Is there a bond in the 3dσ state of BH⁵⁺?

An electron in ℝ³ has H = −½Δ − 5/r_A − 1/r_B in atomic units, with A and B fixed R apart. In ξ = (r_A+r_B)/R and η = (r_B−r_A)/R, the level that becomes 3d in the united atom, 3dσ, has axial angular momentum m = 0, no node in ξ and 2 nodes in η. With its energy E(R), does W = E + 5/R have a well, or dip under its limit at infinite R?

Bounds are rounded outwards (lower ones down, upper ones up), with distances after "good to" rounded up. The percentage and the limit on t come from the printed numbers, and are rounded down.

1sσ, 2pσ and 3dσ never cross, so at large R they end at −25/2 (n = 1 on A), −25/8 (n = 2 on A) and −25/18 (n = 3 on A), 3dσ with parabolic numbers n₁ = 0, n₂ = 2. There W ≈ −25/18 + 4/R − 9/(5R²) − 72/(25R³) (uncertified), which repels at long range through the charges 1 and 4 of the fragments.

With E = −2p²/R², 2r_Ar_B(H−E) is the sum of X = −∂(ξ²−1)∂ + p²(ξ²−1) − 6Rξ on ξ > 1 and Y = −∂(1−η²)∂ + p²(1−η²) − 4Rη on |η| < 1. X's lowest eigenvalue α and Y's third β grow with p and cancel at the level, so 3dσ lies above a trial energy exactly when α + β > 0 there. On Laguerre and Legendre series, X and Y are diagonal plus a sum of squares. Dropping the squares beyond a cut gives exact floors under α and β, and zeroing the coefficients beyond it gives ceilings. At R = 3.6, cuts at N Laguerre and L Legendre terms give:
N | L | W ≥ | W ≤ | above −25/18?
2 | 4 | −2.920 | −0.453 | undecided
2 | 6 | −0.729 | −0.595 | yes
2 | 8 | −0.624 | −0.615 | yes

By the virial theorem the product RE falls as R grows, with slope −⟨−½Δ⟩. So a floor under E at R keeps W ≥ −25/18 inwards as far as (RE + 5)/(−25/18). From R = 30:
E(30) ≥ −1.43, so RW ≥ 30×(−1.43) + 5 = −37.9, good to 27.3.
E(27.3) ≥ −1.43, so RW ≥ 27.3×(−1.43) + 5 = −34.039, good to 24.6.
E(24.6) ≥ −1.44, so RW ≥ 24.6×(−1.44) + 5 = −30.424, good to 22.
E(22) ≥ −1.44, so RW ≥ 22×(−1.44) + 5 = −26.68, good to 19.3.
E(19.3) ≥ −1.45, so RW ≥ 19.3×(−1.45) + 5 = −22.985, good to 16.6.
E(16.6) ≥ −1.46, so RW ≥ 16.6×(−1.46) + 5 = −19.236, good to 13.9.
E(13.9) ≥ −1.48, so RW ≥ 13.9×(−1.48) + 5 = −15.572, good to 11.3.
E(11.3) ≥ −1.5, so RW ≥ 11.3×(−1.5) + 5 = −11.95, good to 8.7.
E(8.7) ≥ −1.54, so RW ≥ 8.7×(−1.54) + 5 = −8.398, good to 6.1.
E(6.1) ≥ −1.63, so RW ≥ 6.1×(−1.63) + 5 = −4.943, good to 3.6.
E(3.6) ≥ −2.01, so RW ≥ 3.6×(−2.01) + 5 = −2.236, good to 1.7.
E(1.7) ≥ −2.4, so RW ≥ 1.7×(−2.4) + 5 = 0.92, which isn't negative.
These 12 steps (90 ms) prove W ≥ −25/18 for all R ≤ 30. They exclude neither a well above −25/18 nor one beyond 30. The 4/R alone would allow steps of 4/(25/18) ≈ 2.88; the first is 2.7, and the shortest but the last 1.9.

At R = 3.6, E ≤ −2.0048 lies at least 0.615 under −25/18, which is at least 44.2% of the repulsion 5/3.6. Multiplying both charges by t and dividing R by t multiplies E by t² and the repulsion by t³, so 3dσ would dip under its limit for t < 0.442.